Weighted clusters for the spin-1/2 ring-exchange model on the J₁–J₂–J₃ square lattice, J = (1, 0.5, 0.5), K = 0.5

Spins 1/2 sit on the infinite J₁–J₂–J₃ square lattice. Its 2D cell has one site (A), and A(1,0) is A shifted by (1,0) cells. Each cell's six bonds form three symmetry classes:
class 1, J₁ = 1: A–A(1,0), A–A(0,1) (first neighbours, making a connected net)
class 2, J₂ = 0.5: A–A(1,1), A–A(1,−1) (second neighbours, making separate nets)
class 3, J₃ = 0.5: A–A(2,0), A–A(0,2) (third neighbours, making separate nets)
H = Σ J Sᵢ·Sⱼ + K Σ R counts each bond once, with K = 0.5 and ħ = 1. Each cell has a term R on the ring A–A(0,1)–A(1,1)–A(1,0). It is the cyclic permutation of the four spins plus its inverse. Bound the ground-state energy per site, e.

Bounds are rounded outwards (lower ones down, upper ones up). Unless stated otherwise, gaps and percentages come from the printed numbers.

Let c₁, c₂, c₃ be the means of ⟨S·S⟩ over each class and r that of ⟨R⟩ over the rings. Then e = 2c₁ + c₂ + c₃ + 0.5 r. One bond has S·S = −3/4, 1/4 at total spin 0, 1, with levels −0.75, 0.25 in class 1; −0.375, 0.125 in classes 2 and 3. R lies between −2 and 2. Term by term, e ≥ −2 × 0.75 − 4 × 0.375 − 1 = −4.0000.

Any state bounds e from above. These repeat a unit along the given cell vectors, perhaps with commuting or disjoint gates on top, so that interval arithmetic can evaluate them on the infinite lattice.
optimized unit | repeated by | e ≤
twelve unentangled spins | (3,0) (0,4) | −0.375 + 10⁻⁶
one 16-site cluster | (4,0) (0,4) | −0.7513
one 16-site cluster joined by three 4-site gates | (4,0) (0,4) | −0.8167

For Anderson's cluster bound, spread one cell's total couplings, 2 for c₁, 1 for c₂, 1 for c₃ and 0.5 for r, over the matching terms in a cluster, to make an operator W. Averaged over its symmetry copies, ⟨W⟩ = e in the ground state, so e ≥ λ for its lowest eigenvalue λ. The weights can be tuned, and other terms added with weights that cancel over equivalent places, since neither changes that average. These are five of 38 clusters tried with tuned weights, each the best trade-off of bound and simplicity in its size range, except IV, picked as a weaker contrast:
I, a tetrahedron with four of its 20 neighbours: A, A(1,0), A(0,−1), A(1,−1), A(−1,−1), A(0,−2), A(−1,0), A(1,−2)
II, A with nine of its twelve neighbours: A, A(−1,0), A(1,0), A(0,1), A(0,−1), A(−1,1), A(−1,−1), A(−2,0), A(1,1), A(1,−1)
III, a tetrahedron with nine of its 20 neighbours: A, A(1,0), A(0,−1), A(1,−1), A(−1,−2), A(−1,−1), A(0,−2), A(−1,0), A(1,−2), A(0,1), A(2,−1), A(2,0), A(1,1)
IV, A with its twelve neighbours: A, A(1,0), A(−1,0), A(0,1), A(0,−1), A(1,1), A(1,−1), A(−1,1), A(−1,−1), A(2,0), A(−2,0), A(0,2), A(0,−2)
V, a square with twelve of its 24 neighbours: A, A(1,0), A(1,2), A(0,2), A(0,1), A(1,1), A(−1,1), A(2,1), A(−1,0), A(2,0), A(−1,2), A(2,2), A(0,−1), A(1,−1), A(0,3), A(1,3)

The table has certified lower bounds on e, with the number of free weights in brackets. The gap is from a row's best bound to the best trial state's energy, relative to 0.9417, that state's depth below the infinite-temperature energy 0.125.
cluster | sites | bonds by class | equal weights | tuned weights | added pair terms | added four-site terms | gap | seconds
I | 8 | 10+7+4 | −1.4290 | −1.2794 (10) | −1.2683 (12) | −1.1668 (74) | 37% | 0.2
II | 10 | 13+10+7 | −1.2590 | −1.1606 (17) | −1.1575 (21) | −1.0938 (214) | 29% | 3
III | 13 | 18+15+10 | −1.2101 | −1.0856 (24) | −1.0776 (38) | not run | 28% | 2
IV | 13 | 16+16+10 | −1.2114 | −1.0954 (6) | −1.0859 (8) | −1.0239 (85) | 22% | 10
V | 16 | 23+20+14 | −1.1665 | −1.0304 (17) | −1.0247 (29) | not run | 22% | 25
On IV, tuned weights close 29% of the gap from −1.2114, added pair terms 2.4% and added four-site terms 16%.

Number the sites of IV from 1 to 13. Each row's terms share its weight evenly.
for | terms | equal weight | mean in a ground state of that W | tuned weight
c₁ | 1–2, 1–3, 1–4, 1–5 | 0.5 | −0.148 | 1.29
c₁ | 2–6, 2–7, 3–8, 3–9, 4–6, 4–8, 5–7, 5–9 | 1 | −0.164 | 0.47
c₁ | 2–10, 3–11, 4–12, 5–13 | 0.5 | −0.322 | 0.24
c₂ | 1–6, 1–7, 1–8, 1–9 | 0.25 | 0.041 | 0.63
c₂ | 2–4, 2–5, 3–4, 3–5 | 0.25 | 0.021 | 0.13
c₂ | 6–10, 6–12, 7–10, 7–13, 8–11, 8–12, 9–11, 9–13 | 0.5 | −0.095 | 0.24
c₃ | 1–10, 1–11, 1–12, 1–13 | 0.4 | −0.091 | 0.77
c₃ | 2–3, 4–5 | 0.2 | −0.155 | 0.12
c₃ | 6–7, 6–8, 7–9, 8–9 | 0.4 | −0.225 | 0.11
r | 1–4–6–2, 3–8–4–1, 5–1–2–7, 9–3–1–5 | 0.5 | −1.246 | 0.5
Equal weights let c₁ be −0.322 on 2–10 but −0.148 on the equivalent 1–2. Tuning gives these two terms the weights 0.060 and 0.32, and both means become −0.153 in a mixture of the tuned W's lowest states. For total Sᶻ = 1/2, 3/2, 5/2, 7/2, 9/2, W's lowest levels are −1.0958, −1.0958, −1.0952, −1.0233, −0.9074, and no other sector goes below the least of them. With these rounded weights, interval Cholesky factorization proves W ≥ −1.0958, so e ≥ −1.0958. The table's −1.0954 comes from a separate certificate, with the weights tuned to seven decimals.

That optimum still tells apart operators that the lattice makes equivalent. Added terms equalize the sets (a) and (b) in turn.
set | added terms | mean just before its turn | weight
(a) | S·S on 6–9, 7–8 | 0.046 | −0.087
(a) | S·S on 10–12, 10–13, 11–12, 11–13 | 0.153 | 0.087
(b) | S·S on 2–8, 2–9, 3–6, 3–7, 4–7, 4–9, 5–6, 5–8 | −0.027 | −0.157
(b) | S·S on 2–12, 2–13, 3–12, 3–13, 4–10, 4–11, 5–10, 5–11 | 0.020 | 0.157
The ten earlier weights are now 1.446, 0.366, 0.188, 0.618, 0.176, 0.206, 0.878, 0.088, 0.034, 0.5. With this rounding, W ≥ −1.0861, so e ≥ −1.0861, a gain of 0.0097. With unrounded weights, the two steps bring 55% and 45% of the gain. The table's −1.0859 comes from a separate certificate, with the weights tuned to seven decimals.

The best lower bound is the table's entry for IV with added four-site terms, whose certificate isn't printed. So −1.0239 ≤ e ≤ −0.8167, which is 0.4417 to 0.6489 below the unentangled state's −0.375. Diagonalizing 18 sites with periods (4,−2) (1,4) gives an uncertified −0.8756.
uncertified mean | optimum of cluster IV | best trial state | difference × coefficient in e
c₁ | −0.1533 | −0.1514 | 0.0038
c₂ | −0.0076 | 0.0255 | 0.0331
c₃ | −0.1369 | −0.1234 | 0.0135
r | −1.1453 | −0.8320 | 0.1567
The last column adds up to 0.2071, which differs from cluster IV's gap of 0.2072 owing to rounding.

Retuning cluster III, without added terms, at other values of K gives these bounds, beside its uncertified means:
K | e ≥ | c₁ | c₂ | c₃ | r
−0.1 | −0.6473 | −0.17 | 0.02 | −0.26 | 0.73
0.1 | −0.6549 | −0.14 | −0.0002 | −0.27 | −0.94
0.3 | −0.8617 | −0.15 | 0.001 | −0.23 | −1.09
0.7 | −1.3175 | −0.15 | −0.005 | −0.18 | −1.17
0.9 | −1.5546 | −0.15 | −0.01 | −0.16 | −1.20
1.3 | −2.0406 | −0.15 | −0.02 | −0.12 | −1.23
Used as a trial state at another K, the original ground state has energy e + (r)(K − 0.5), which can't be below that row's bound. Since e ≤ −0.8167, K = 1.3 gives r ≥ (−2.0406 + 0.8167)/0.8 ≥ −1.530 and K = 0.1 gives r ≤ (−0.6549 + 0.8167)/(−0.4) ≤ −0.404.